Casimir bounds for spins 5/2 on a 14-site fragment of the face-centred cubic lattice

All 14 sites have spin s = 5/2. H = Σ J Sᵢ·Sⱼ over 40 bonds:
J = 4 on 1–5, 1–6, 2–7, 3–7, 4–10, 5–11, 6–11, 7–12, 7–13, 8–10, 9–10, 10–14
J = 1 on 1–2, 1–3, 1–7, 2–4, 2–5, 2–8, 3–4, 3–6, 3–9, 4–7, 4–8, 4–9, 5–7, 5–12, 6–7, 6–13, 7–8, 7–9, 7–11, 7–14, 8–12, 8–14, 9–13, 9–14, 11–12, 11–13, 12–14, 13–14
Bound E₀, the lowest of its 7.8×10¹⁰ energies, by splitting H into solvable pieces.

Bounds are rounded outwards (lower ones down, upper ones up). Gaps, the slack and its shares come from the printed numbers.

If H is a sum of pieces, E₀ is at least the sum of their lowest eigenvalues. S(A) sums the spins on the sites A, so S(A)² = Σ s(s+1) + 2Σ Sᵢ·Sⱼ. Two such spins of sizes a and b, coupled to c (written a ⊗ b → c), have S(A)·S(B) = [c(c+1) − a(a+1) − b(b+1)]/2. Images are under the 8 symmetries generated by (1 5)(3 12)(4 8)(6 11)(9 14) and (2 3)(5 6)(8 9)(12 13).

Minimizing each bond, E₀ ≥ −28×(5/2)×(5/2 + 1) − 12×4×(5/2)×(5/2 + 1) = −665. That would need S₇·S(1…6,8,9,11,12,13,14) = −12×8.75 = −105, below its minimum −77.5.

A star is a site with some of its neighbours. A linear program shares the couplings among stars:
  0.5 S₄·S(2,3,7,8,10) ≥ −0.5×(5/2)×(25/2 + 1) = −16.875 [8 images]
  0.5 S₁·S(2,5,6,7) ≥ −0.5×(5/2)×(10 + 1) = −13.75 [8 images]
  4 S₇·S(2,3,12,13) ≥ −4×(5/2)×(10 + 1) = −110
  3 S₁₀·S(4,8,9,14) ≥ −3×(5/2)×(10 + 1) = −82.5
  0.5 S₁·S(2,5,6) ≥ −0.5×(5/2)×(15/2 + 1) = −10.625 [8 images]
Pairs in several pieces get their full J: 2×0.5 = 1 on 1–2, 1–7, 2–4, 4–7, 4–8; 8×0.5 = 4 on 1–5; 3 + 2×0.5 = 4 on 4–10 (and pairs equivalent by symmetry). So E₀ ≥ −8×16.875 − 8×13.75 − 110 − 82.5 − 8×10.625 = −522.5. No weights do better: ⟨Sᵢ·Sⱼ⟩ = −6.25 on 1–2, 1–7, 4–7, 4–8; −7.5 on 1–5; −7.1875 on 2–4; −6.875 on 2–7, 4–10 (and images) obeys all such inequalities at this energy. But it makes S(2,4,7,8)² = 35 + 2×(−2×7.1875 − 6.875 − 3×6.25) = −45, below its minimum 0.

Adding triangles and tetrahedra:
  3 S₇·S(2,3,12,13) ≥ −3×(5/2)×(10 + 1) = −82.5
  4 S₁₀·S(4,8,9,14) ≥ −4×(5/2)×(10 + 1) = −110
  0.25 S(1,2,5,7)² ≥ 0; likewise S(1,3,6,7)², S(5,7,11,12)² and S(6,7,11,13)²
  0.25 S(2,4,7,8)² ≥ 0; likewise S(3,4,7,9)², S(7,8,12,14)² and S(7,9,13,14)²
  1.5 S₁·S(5,6) ≥ −1.5×(5/2)×(5 + 1) = −22.5; likewise S₅·S(1,11), S₆·S(1,11) and S₁₁·S(5,6)
  0.25 S(1,2,5)² ≥ 0.25×(1/2)×(3/2) = 0.1875; likewise S(1,3,6)², S(5,11,12)² and S(6,11,13)²
  0.25 S(2,4,8)² ≥ 0.25×(1/2)×(3/2) = 0.1875; likewise S(3,4,9)², S(8,12,14)² and S(9,13,14)²
Pairs in several pieces get their full J: 2×0.5 = 1 on 1–2, 1–7, 2–4, 4–7, 4–8; 2×1.5 + 2×0.5 = 4 on 1–5; 3 + 2×0.5 = 4 on 2–7 (and pairs equivalent by symmetry). Subtract the squares' s(s+1) terms, 14×8.75 = 122.5. So E₀ ≥ −82.5 − 110 − 4×22.5 + 4×0.1875 + 4×0.1875 − 122.5 = −403.5. Bicliques such as S(1,7)·S(2,3,5,6) gain nothing.

S(A)², S(B)² and S(A)·S(B) commute, so mixed pieces are solvable too, bonded or not:
  0.6 S₇·S(2,3,4,12,13) + 0.1 S(2,3,4,12,13)² is least at 5/2 ⊗ 15/2 → 5: 0.6×(−21.25) + 0.1×63.75 = −6.375 [4 images]
  −0.2 S₄·S(7,8,12,14) + 0.05 S(7,8,12,14)² is least at 5/2 ⊗ 5 → 15/2: −0.2×12.5 + 0.05×30 = −1 [8 images]
  0.3 S₇·S(2,3,12,13) − 0.4 S(2,3,12,13)² is least at 5/2 ⊗ 10 → 15/2: 0.3×(−27.5) − 0.4×110 = −52.25
  4 S₁₀·S(4,8,9,14) + 0.5 S(4,8,9,14)² is least at 5/2 ⊗ 10 → 15/2: 4×(−27.5) + 0.5×110 = −55
  0.6 S₂·S(4,7,8) + 0.1 S(4,7,8)² is least at 5/2 ⊗ 15/2 → 5: 0.6×(−21.25) + 0.1×63.75 = −6.375 [4 images]
  0.5 S₇·S(1,2,5) + 0.5 S(1,2,5)² is least at 5/2 ⊗ 3/2 → 1: 0.5×(−5.25) + 0.5×3.75 = −0.75 [4 images]
  1.5 S₁·S(5,6) ≥ −1.5×(5/2)×(5 + 1) = −22.5; likewise S₅·S(1,11), S₆·S(1,11) and S₁₁·S(5,6)
  −0.2 S₄·S₁₄ ≥ −0.2×(5/2)×(5/2) = −1.25; likewise S₈·S₉
Pairs in several pieces get their full J: 2×1.5 + 1 = 4 on 1–5; 2×0.5 = 1 on 1–7; 4×0.2 − 0.8 = 0 on 2–3, 2–13; 0.6 + 0.2 + 2×0.1 = 1 on 2–4; 5×0.6 + 0.5 + 0.3 + 2×0.1 = 4 on 2–7; 0.2 − 0.2 = 0 on 2–9; 0.6 + 2×0.2 + 4×0.1 − 2×0.2 = 1 on 4–7; 1 + 0.2 + 2×0.1 − 2×0.2 = 1 on 4–8; 1 − 5×0.2 = 0 on 4–14 (and pairs equivalent by symmetry). Subtract the squares' s(s+1) terms, 11.2×8.75 = 98. So E₀ ≥ −4×6.375 − 8×1 − 52.25 − 55 − 4×6.375 − 4×0.75 − 4×22.5 − 2×1.25 − 98 = −359.75.

Any state's mean energy bounds E₀ from above. A collinear state with 2, 3, 5, 6, 10, 12, 13 down frustrates 14 bonds and gives −12×25 − 14×6.25 + 14×6.25 = −300. In a coupled state Sᵢ acts as gᵢS(A) (projection theorem), with g = 1 at first. Joining A to B adds the energy K times the product S(A)·S(B), where K = Σ J gᵢgⱼ over the bonds between them:
  Align S(1,11) to 5: g = 1/2.
  Align S(2,3,12,13) to 10: g = 1/4.
  Align S(4,8,9,14) to 10: g = 1/4, inner bonds 4×1×6.25 = 25.
  Align S(5,6) to 5: g = 1/2.
  S(1,11) with S(5,6), 5 ⊗ 5 → 0: product (0 − 30 − 30)/2 = −30, K = 4×4×(1/2)×(1/2) = 4, energy −120.
  S(4,8,9,14) with S₁₀, 10 ⊗ 5/2 → 15/2: product (63.75 − 110 − 8.75)/2 = −27.5, K = 4×4×(1/4) = 4, energy −110; g scales by (110 − 27.5)/63.75 = 22/17 and −5/17.
  S(2,3,12,13) with S(4,8,9,10,14), 10 ⊗ 15/2 → 5/2: product (8.75 − 110 − 63.75)/2 = −82.5, K = 8×1×(1/4)×(11/34) = 11/17, energy −1815/34; g scales by (110 − 82.5)/8.75 = 22/7 and −15/7.
  S(2,3,4,8,9,10,12,13,14) with S₇, 5/2 ⊗ 5/2 → 0: product (0 − 8.75 − 8.75)/2 = −8.75, K = 4×4×(11/14) + 4×1×(−165/238) = 1166/119, energy −2915/34.
So E₀ ≤ 25 − 120 − 110 − 1815/34 − 2915/34 = −5850/17, with S = 0.

method | certified E₀ | relative gap to −345.58
40 bonds | ≥ −665.00 | 92%
+ 4530 stars | ≥ −522.50 | 51%
+ 44 triangles and tetrahedra | ≥ −403.50 | 17%
+ 181 bicliques | ≥ −403.50 | 17%
28 pieces as above | ≥ −359.75 | 4.1%
best mixed pieces found on pairs, ≤ 6 connected sites, stars or bicliques (0.4 s) | ≥ −351.75 | 1.8%
SDP, ⟨O†O⟩ ≥ 0 for O linear in the spins (20 moments, <0.1 s) | ≥ −421.10 | 22%
SDP, O quadratic (636 moments, 0.6 s) | ≥ −345.94 | 0.10%
collinear | ≤ −300.00 | 13%
coupled | ≤ −344.11 | 0.43%
matrix-product state (80 multiplets kept, S = 0, 3 s) | ≤ −345.58 | 0

Uncertified ⟨Sᵢ·Sⱼ⟩, averaged over images, in the matrix-product state (coupled state in brackets): −0.05 (0.00) on 1–2, −7.49 (−7.50) on 1–5, −0.003 (0.00) on 1–7, −6.90 (−6.67) on 2–4, −6.83 (−6.88) on 2–7, 5.99 (6.07) on 4–7, 6.18 (6.25) on 4–8, −6.84 (−6.88) on 4–10. The last split's slack, −345.58 + 359.75 = 14.17, divides among its pieces by how far their means in that state (from unrounded correlations) exceed their minima:
piece | mean | minimum | share with images
0.5 S₇·S(1,2,5) + 0.5 S(1,2,5)² | 2.11 | −0.75 | 81%
0.6 S₂·S(4,7,8) + 0.1 S(4,7,8)² | −6.12 | −6.375 | 7%
−0.2 S₄·S(7,8,12,14) + 0.05 S(7,8,12,14)² | −0.90 | −1 | 6%
0.3 S₇·S(2,3,12,13) − 0.4 S(2,3,12,13)² | −51.70 | −52.25 | 4%
0.6 S₇·S(2,3,4,12,13) + 0.1 S(2,3,4,12,13)² | −6.330 | −6.375 | 1%
1.5 S₁·S(5,6) | −22.475 | −22.5 | 1%
−0.2 S₄·S₁₄ | −1.221 | −1.25 | <0.5%
4 S₁₀·S(4,8,9,14) + 0.5 S(4,8,9,14)² | −54.975 | −55 | <0.5%